Bose–Bose mixture on the star lattice at filling 1/4 + 1/4

Each site of the infinite star lattice (the 3.12.12 tiling, whose triangles are joined by link bonds) holds any number of bosons a and b, with n = n_a + n_b. A site has 2 triangle bonds and 1 link bond.
H = −Σ_triangle K_ij − 0.1 Σ_link K_ij + Σ u_i, with K_ij = a_i†a_j + b_i†b_j + h.c. and u = (3/2)n_a(n_a − 1) + 3n_b(n_b − 1) + ¾n_a n_b.
Bound e, the lowest energy per site at mean density ⟨n_a⟩ = 1/4 and ⟨n_b⟩ = 1/4.

Bounds and percentage ranges are rounded outwards (lower ends down, upper ends up), and the tail's coefficients down. Gaps and other percentages come from the printed numbers.

Anderson's bound writes H as a sum of overlapping cluster Hamiltonians h, each at least its lowest level. A chemical potential handles the density: replacing u by v = u + 2n shifts e by 1. Each h conserves N = Σ n, so small N can be diagonalized (levels at or near the minimum are rounded down, to certified floors). For the tail of large N, h is bounded by a sum of one-site floors, since ±K_ij ≤ n_i + n_j, and minimizing over the composition gives u ≥ 1.1625n² − (3/2)n_a − 3n_b. Of the coefficients of n_a and n_b, the lower is used for n.
A triangle bond has h = −K₁₂ + (10/21)(v₁ + v₂). On |a, b⟩, |ab, 0⟩ (symmetrized) it is [40/21, −2; −2, 95/42]. For N = 0…5 the lowest levels, with their (N_a, N_b), are 0, −0.0477 (1, 0), 0.075 (1, 1), 0.796 (2, 1), 2.08 (2, 2), 3.672 (3, 2). For whole n the floor is (31/56)n² − (31/21)n ≥ 2n − 305/56 on each end, so h ≥ 2N − 305/28, which is at least 1.1071 from N = 6 on.
A link bond has 0.1 times the h of a triangle bond.
So e ≥ −1 − 0.0477 + 1/2 × (−0.0048) ≥ −1.051.

For the star of bonds around a site, let h be 0.57u + 0.91n_a + 0.94n_b at the centre, plus the mean of 0.41u + 0.86n_a + 0.92n_b − K over its 2 triangle neighbours, plus 0.02u + 0.02n_a + 0.05n_b − 0.05K for its link neighbour. For N = 0…4 the lowest levels, with their (N_a, N_b), are 0, −0.0849 (1, 0), −0.084 (1, 1), −0.066 (2, 1), 0.001 (2, 2), and none is below 0.085 from there to N = 15. For whole n the floor is 0.66262n² − 1.82n ≥ 0.39n − 1.76952 on the centre, 0.23831n² − 0.655n ≥ 0.39n − 1.13676 on each of 2 tips and 0.02325n² − 0.06n ≥ 0.39n − 2.175 on one tip, so h ≥ 0.39N − 6.21804, which is at least 0.0219 from N = 16 on. The stars add up to H with u replaced by u + 1.79n_a + 1.91n_b, so e ≥ −0.925 − 0.0849 ≥ −1.010.

Trial states bound e from above. The best Gutzwiller product of one-site states that was found has probabilities P(0), P(1), … ≈ 0.564, 0.374, 0.059, 0.003, <0.001, … with |⟨a⟩| = 0.49 and |⟨b⟩| = 0.48. From its unrounded amplitudes, on-site energy 0.107 and hopping −0.977 give e ≤ −0.870. Products of clusters of 2 sites, holding 1/3 of the triangle bonds and 1/3 of the link bonds, give −0.880. Those of 3 sites, holding all the triangle bonds, give −0.973.

In the table, a cluster's bonds first have equal weights within a class, each with its share of its ends. Then each u, n_a, n_b and bond gets its own weight. The chemical potential is optimized for every entry. Sectors up to the listed N (lower for a row's smaller clusters) are certified one by one, on symmetric states, which hold the lowest level by Perron–Frobenius. A star's rim is the bonds among its tips. An asterisk means that the tail's floor is reached, so a higher N could do better. Gaps from the reweighted bounds to −0.973 are relative to T = 1.01, the size of the hopping energy in the cluster product.
clusters | sites | N ≤ | states in the largest sector | e ≥ (equal) | e ≥ (reweighted) | gap | seconds
bonds | 2, 2 | 18 | 50 | −1.051 | −1.051 | 7.7% | 2
pairs of adjacent bonds of one class + link bonds | 3, 2 | 10 | 225 | −1.014 | −1.013 | 4.0% | 1
triangles + link bonds | 3, 2 | 10 | 78 | −1.014 | −1.012 | 3.9% | 0.4
stars | 4 | 15 | 10150 | −1.009 | −1.009* | 3.6% | 22
stars with their rims | 4 | 15 | 10150 | −1.009 | −1.009* | 3.6% | 22

For the stars with their rims, leaving the weights of n, of u or of the bonds unoptimized gives −1.009, −1.009 or −1.009. With all weights free, also making equivalent sites agree on every P(n) up to n = 4 gives −1.008. Thus −1.008 ≤ e ≤ −0.973, and the Gutzwiller bound is too high by 10% to 14% of T.

With the hopping scaled by s, using reweighted triangles + link bonds:
s | e ≥ | Gutzwiller e ≤
1/4 | −0.233 | −0.176
1/2 | −0.490 | −0.395
3/4 | −0.751 | −0.628
5/4 | −1.274 | −1.116
3/2 | −1.536 | −1.365
2 | −2.061 | −1.871
As e is concave in s, the true hopping energy at s = 1 is at least (−2.061 + 0.973)/1 = −1.088 and at most (−0.973 + 0.233)/0.75 < −0.986.